A Delsarte–Yudin test of the axes through an extended cyclic code of length 9 and dimension 4 over GF(3) as a ground state of 1/r² on ℝP¹⁷

N = 81 undirected axes in ℝ¹⁸ act as classical particles. Two at an angle θ have the distance r = sin θ. The energy E sums 1/r² over all 3240 pairs, and E₀ is its minimum. The candidate is the axes through the sequences of length 8 over GF(3) that obey the linear recurrence with characteristic polynomial z⁴ + 2z³ + z² + z + 1, each followed by its sum, with each symbol replaced by a vertex of an equilateral triangle centred at 0 and the whole vector normalized.

Bounds are rounded outwards (lower ones down, upper ones up). Unlike other decimals, differences from a bound (also as percentages) use its printed value, and shares of the slack are rounded so that they add up.

Words that differ in w places have the inner product 1 − (1/6)w. The code is linear, and listing it gives each word's partners as 36 at w = 5, 24 at w = 6, 18 at w = 8, 2 at w = 9. For axes these inner products are squared.

With t = cos²θ, a pair has f(t) = 1/(1 − t). The zonal polynomials of ℝP¹⁷ are P₁ = (18t − 1)/17, P₂ = (440t² − 120t + 3)/323, P₃ = (4576t³ − 2640t² + 330t − 5)/2261, … Decimals are calculated from unrounded values, and then rounded.
t | partners n | f | P₁ | P₂ | P₃
0 | 24 | 1 | −1/17 | 3/323 | −5/2261
1/36 | 36 | 36/35 | −1/34 | 1/52326 | 232/235467
1/9 | 18 | 9/8 | 1/17 | −397/26163 | 3901/1648269
1/4 | 2 | 4/3 | 7/34 | 1/646 | −16/2261
So E/N = ½ Σ n f = 35257/840. The candidate's structure factors S_k = 1 + Σ n P_k are S₁ = 0, S₂ = 308/323, S₃ = 61709/61047, so it's a 1-design. Any configuration's S_k are sums of squares, and for h = Σ c_k P_k,
2E/N = 81c₀ − h(1) + Σ n (f − h) + Σ_(k≥1) c_k S_k.
A bound needs h ≤ f and c₁, c₂, … ≥ 0.

Interpolating f at its own 0, 1/36, 1/36, 1/9, 1/9, 1/4, 1/4 gives Newton coefficients 1, 36/35, 1296/1225, 1458/1225, 6561/4900, 2187/1225, 2916/1225, and h = 1.06665 + 1.33136 P₁ + 1.56804 P₂ + 1.65571 P₃ + 1.38612 P₄ + (124821/163072) P₅ + (50301/250880) P₆. It proves E₀/N ≥ 39.212, and misses the candidate by (c₂S₂ + c₃S₃ + c₄S₄ + c₅S₅ + c₆S₆)/2 ≈ 2.76.

With S₁ = 0 the 80 partners have the mean t = 7/160, so Jensen's inequality suggests a tangent nearby. At t = 1/20, f = 20/19 and f′ = 400/361, so the tangent is h = 3440/3249 + (3400/3249) P₁. The slack f − h = (400/361)(t − 1/20)²/(1 − t) is nonnegative on [0, 1). Hence E₀/N ≥ (81c₀ − h(1))/2 = (81 × 3440/3249 − 40/19)/2, and
41.828 ≤ E₀/N ≤ 41.973.

These bounds differ by 0.145, which is 21% of the 0.694 saved over random positions. Of the slack, 23.0% comes from t = 0, 7.0% from t = 1/36, 29.0% from t = 1/9 and 41.0% from t = 1/4. The candidate is not a ground state: numerical descent reaches a verified E/N ≤ 41.849, which is below the candidate's E/N by 0.124, or 86% of the gap. So 41.828 ≤ E₀/N ≤ 41.849.